Building the Kantorovich potential of four electrons on 7 sites of a face-centred cubic lattice

A finite lattice model has four electrons, at most one per site. With coordinates in units of 1/√2, the sites are A (0,1,0), B (2,1,0), C (0,0,1), D (2,0,1), E (1,1,1), F (0,2,1), G (2,2,1). The Coulomb pair energy 60/r is rounded to w = 60, 42, 35, 30 at squared distances r² = 1, 2, 3, 4. The mean occupations are ρ = A 0.7, B 0.4, C 0.9, D 0.5, E 0.6, F 0.5, G 0.4. A plan is a mixture of configurations (lists of occupied sites) with these means, and V is the least mean repulsion of any plan. No quantum state with these occupations has less.

The pair energies are
   B  C  D  E  F  G
A 42 60 35 60 60 35
B    35 60 60 35 60
C       42 60 42 30
D          60 30 42
E             60 60
F                42

Given any potential u on the sites, call a configuration's repulsion minus its sum of u its net energy. If c is the lowest of the 35 net energies, averaging gives V ≥ c + Σ u_i ρ_i. Start from the Hartree potential Σ_{j≠i} w_ij ρ_j, rounded: u = A 168, B 168, C 146, D 154, E 204, F 162, G 154. The lowest is ADFG, with c = 244 − 168 − 154 − 162 − 154 = −394, so V ≥ −394 + 658.2 = 264.2.

If every lowest configuration has at most k electrons in a set S, but ρ(S) > k, raising u on S by δ gains δ(ρ(S) − k), until a fuller configuration ties. Each step scans many sets for an S with a large gain. It lists the configurations that are lowest, then one that ties with them soonest and its present net energy. A site written twice counts double, and is raised by 2δ.
1. S = AC has ρ = 1.6 but gets 1 from ADFG. ACDG has 2 there, at 244 − 168 − 146 − 154 − 154 = −378, so δ = 16. Now u = (184, 168, 162, 154, 204, 162, 154), c = −410, V ≥ 273.8.
2. S = ACEF has ρ = 2.7 but gets 2 from ACDG, ADFG. BCEF has 3 there, at 292 − 168 − 162 − 204 − 162 = −404, so δ = 6. Now u = (190, 168, 168, 154, 210, 168, 154), c = −422, V ≥ 278.
3. S = ACDEF has ρ = 3.2 but gets 3 from ACDG, ADFG, BCEF. ADEF has 4 there, at 305 − 190 − 154 − 210 − 168 = −417, so δ = 5. Now u = (195, 168, 173, 159, 215, 173, 154), c = −437, V ≥ 279.
4. S = ACE has ρ = 2.2 but gets at most 2 from ACDG, ADEF, ADFG, BCEF. ABCE has 3 there, at 317 − 195 − 168 − 173 − 215 = −434, so δ = 3. Now u = (198, 168, 176, 159, 218, 173, 154), c = −443, V ≥ 279.6.
5. S = ACF has ρ = 2.1 but gets 2 from ABCE, ACDG, ADEF, BCEF. ABCF has 3 there, at 274 − 198 − 168 − 176 − 173 = −441, so δ = 2. Now u = (200, 168, 178, 159, 218, 175, 154), c = −447, V ≥ 279.8.
6. S = ACEFG has ρ = 3.1 but gets 3 from ABCE, ABCF, ACDG, ADEF, BCEF. ACEG has 4 there, at 305 − 200 − 178 − 218 − 154 = −445, so δ = 2. Now u = (202, 168, 180, 159, 220, 177, 156), c = −453, V ≥ 280.
7. S = ACCDEF has ρ = 4.1 but gets 4 from ABCE, ABCF, ACDG, ACEG, ADEF, BCEF. ACDF has 5 there, at 269 − 202 − 180 − 159 − 177 = −449, so δ = 4. Now u = (206, 168, 188, 163, 224, 181, 156), c = −469, V ≥ 280.4.

The lowest configurations can now be mixed into ρ, and such a plan attains the bound:
probability | configuration | repulsion | sum of u
0.3 | ACDG | 60 + 35 + 35 + 42 + 30 + 42 = 244 | 713
0.3 | BCEF | 35 + 60 + 35 + 60 + 42 + 60 = 292 | 761
0.1 | ABCE | 42 + 60 + 60 + 35 + 60 + 60 = 317 | 786
0.1 | ACDF | 60 + 35 + 60 + 42 + 42 + 30 = 269 | 738
0.1 | ACEG | 60 + 60 + 35 + 60 + 30 + 60 = 305 | 774
0.1 | ADEF | 35 + 60 + 60 + 60 + 30 + 60 = 305 | 774
Hence V = 0.3·244 + 0.3·292 + 0.1·317 + 0.1·269 + 0.1·305 + 0.1·305 = 280.4, which is 48.71 below the mean field, Σ_{i<j} w_ij ρ_i ρ_j = 329.11. Relative to that 48.71, the gap was 33% initially, 4.9% after step 2, 1.6% after step 4 and 0.82% after step 6.

An error in the potential leaves the bound valid, at this price:
change | a lowest configuration | change in c | change in Σ u_i ρ_i | loss
u_C + 5 | ABCE | −5 | 4.5 | 0.5
u_C − 5 | ADEF | 0 | −4.5 | 4.5
u_A + 5 | ABCE | −5 | 3.5 | 1.5
u_A − 5 | BCEF | 0 | −3.5 | 3.5
u_E + 5 | ABCE | −5 | 3 | 2
u_E − 5 | ABCF | 0 | −3 | 3
u_D + 5 | ACDF | −5 | 2.5 | 2.5
u_D − 5 | ABCE | 0 | −2.5 | 2.5